What does it cost to align the spins of Zr²⁶⁺?

Zr²⁶⁺ (silicon-like zirconium) has 14 electrons and a fixed nucleus, with H = Σᵢ(−½∇ᵢ² − 40/rᵢ) + W (continuum, nonrelativistic, atomic units), where W sums 1/rᵢⱼ over 91 pairs. Bound the lowest energy E(S) at total spin S = 0, 1, 2, 3, 4, 5, 6 and 7, and compare it with the ground state's, E₀.

Bounds, including those on the percentage cost of full polarization, are rounded outwards (lower ones down, upper ones up). Gaps and percentages come from the printed numbers.

The Hartree–Fock determinant [Ne] 3s² 3p² ³P gives E₀ ≤ −3075.8. A multiplet of spin S or more has a component with 7 + S electrons up and 7 − S down, which fill levels separately. Without W, shell n holds n² of each at −800/n²:

S | up, by shell | down, by shell | Σ 1/(2n²) | E(S) ≥
0 | 1 + 4 + 2 | 1 + 4 + 2 | 20/9 | −3555.6
1 | 1 + 4 + 3 | 1 + 4 + 1 | 20/9 | −3555.6
2 | 1 + 4 + 4 | 1 + 4 | 20/9 | −3555.6
3 | 1 + 4 + 5 | 1 + 3 | 155/72 | −3444.5
4 | 1 + 4 + 6 | 1 + 2 | 25/12 | −3333.4
5 | 1 + 4 + 7 | 1 + 1 | 145/72 | −3222.3
6 | 1 + 4 + 8 | 1 | 35/18 | −3111.2
7 | 1 + 4 + 9 | 0 | 3/2 | −2400.0

This already excludes S = 7 for the ground state. Smearing the 14 electrons to Gaussians of width s lowers their repulsion, and their difference from a screening charge (charges q shaped like exp(−r²/a²)) has a positive Coulomb energy. Dropping that square gives Onsager's inequality W ≥ Σᵢu(rᵢ) − D, with u(r) = maxₛ[Σq erf(r/√(a² + s²))/r − 1/(√(2π)s)] and D = ΣΣqq′/√(π(a² + a′²)). That leaves independent electrons, whose lowest levels we add up. In −½∇² − 40/r + u with no condition on the spin, (q, a) = (1.9, 0.039), (6.8, 0.12), (5.3, 0.34) gives D ≤ 485.15 and, per electron, the lower bounds 1s² −699.75, 2s² −136.08, 2p⁶ −129.97, 3s² −51.75, 3p² −49.55, so E₀ ≥ −2654.08 − 485.15 ≥ −3139.3.

Refitting the screening for each S, and taking a determinant of that spin, brackets each excitation energy:

S | determinant | E(S) ≤ | E(S) ≥ | E(S) − E₀
0 | [Ne] 3s² 3p² | −3075.5 | −3139.3 | 0 to 63.8
1 | [Ne] 3s² 3p² | −3075.8 | −3139.3 | 0 to 63.5
2 | [Ne] 3s 3p³ | −3074.3 | −3137.1 | 0 to 65.0
3 | 1s² 2s² 2p⁵ 3s 3p³ 3d | −2993.5 | −3052.2 | 23.6 to 145.8
4 | 1s² 2s² 2p⁴ 3s 3p³ 3d² | −2911.2 | −2965.5 | 110.3 to 228.1
5 | 1s² 2s² 2p³ 3s 3p³ 3d³ | −2827.6 | −2877.0 | 198.8 to 311.7
6 | 1s² 2s 2p³ 3s 3p³ 3d⁴ | −2737.9 | −2782.2 | 293.6 to 401.4
7 | 1s 2s 2p³ 3s 3p³ 3d⁵ | −2076.4 | −2107.2 | 968.6 to 1062.9

Here are the certificates for four of these rows. For S = 2, (q, a) = (1.9, 0.039), (6.7, 0.12), (5.3, 0.33) and D ≤ 482.27 (the unrounded sum of self-energies near 36.9, 149, 34.0 and cross terms near 114, 34.2, 114). For S = 3, (q, a) = (1.9, 0.039), (5.9, 0.12), (6.1, 0.33) and D ≤ 452.90 (the unrounded sum of self-energies near 36.9, 116, 45.0 and cross terms near 100, 39.4, 116). For S = 5, (q, a) = (1.8, 0.04), (4.4, 0.12), (7.7, 0.33) and D ≤ 394.93 (the unrounded sum of self-energies near 32.3, 64.4, 71.7 and cross terms near 70.7, 47.0, 109). For S = 7, (q, a) = (1.4, 0.056), (3.9, 0.14), (8.7, 0.33) and D ≤ 337.54 (the unrounded sum of self-energies near 14.0, 43.3, 91.5 and cross terms near 40.9, 41.1, 107). Lower bounds on the filled levels:

subshell | S = 2 | S = 3 | S = 5 | S = 7
1s | 1↑ 1↓ −700.11 | 1↑ 1↓ −704.40 | 1↑ 1↓ −714.37 | 1↑ −730.48
2s | 1↑ 1↓ −136.26 | 1↑ 1↓ −138.37 | 1↑ 1↓ −142.80 | 1↑ −147.36
2p | 3↑ 3↓ −130.18 | 3↑ 2↓ −132.69 | 3↑ −138.00 | 3↑ −143.87
3s | 1↑ −51.89 | 1↑ −52.44 | 1↑ −53.59 | 1↑ −54.52
3p | 3↑ −49.69 | 3↑ −50.32 | 3↑ −51.65 | 3↑ −52.80
3d | empty | 1↑ −46.87 | 3↑ −48.38 | 5↑ −49.45

So E(2) ≥ −2654.78 − 482.27 ≥ −3137.1, E(3) ≥ −2599.26 − 452.90 ≥ −3052.2, E(5) ≥ −2482.02 − 394.93 ≥ −2877.0 and E(7) ≥ −1769.62 − 337.54 ≥ −2107.2. As −3052.2 > −3075.8, every ground state of Zr²⁶⁺ has S ≤ 2. S = 2 is not excluded: its determinant is 1.5 above the best one, but its gap is 62.8. Between neighbouring rows the bounds prove E(2) < E(3), E(3) < E(4), E(4) < E(5), E(5) < E(6) and E(6) < E(7).

Each gap, split by evaluating the steps in the determinant, against its exchange energy X (uncertified):

S | gap | smearing loss | dropped square | the rest | X | gap/X
0 | 63.8 | 29.2 | 33.9 | 0.7 | 72.5 | 0.88
1 | 63.5 | 29.1 | 33.8 | 0.6 | 72.8 | 0.87
2 | 62.8 | 28.8 | 33.3 | 0.7 | 73.7 | 0.85
3 | 58.7 | 26.9 | 31.2 | 0.6 | 71.1 | 0.83
4 | 54.3 | 25.0 | 28.7 | 0.6 | 69.1 | 0.79
5 | 49.4 | 22.7 | 26.1 | 0.6 | 68.0 | 0.73
6 | 44.3 | 19.8 | 24.1 | 0.4 | 68.3 | 0.65
7 | 30.8 | 11.7 | 18.8 | 0.3 | 60.8 | 0.51

From S = 0 to 7 the antiparallel pairs, which no Fermi hole keeps apart, go from 49 to 0, and the smearing loss from 40% to 19% of X. Full polarization costs between 31.4% and 33.9% of the total binding energy.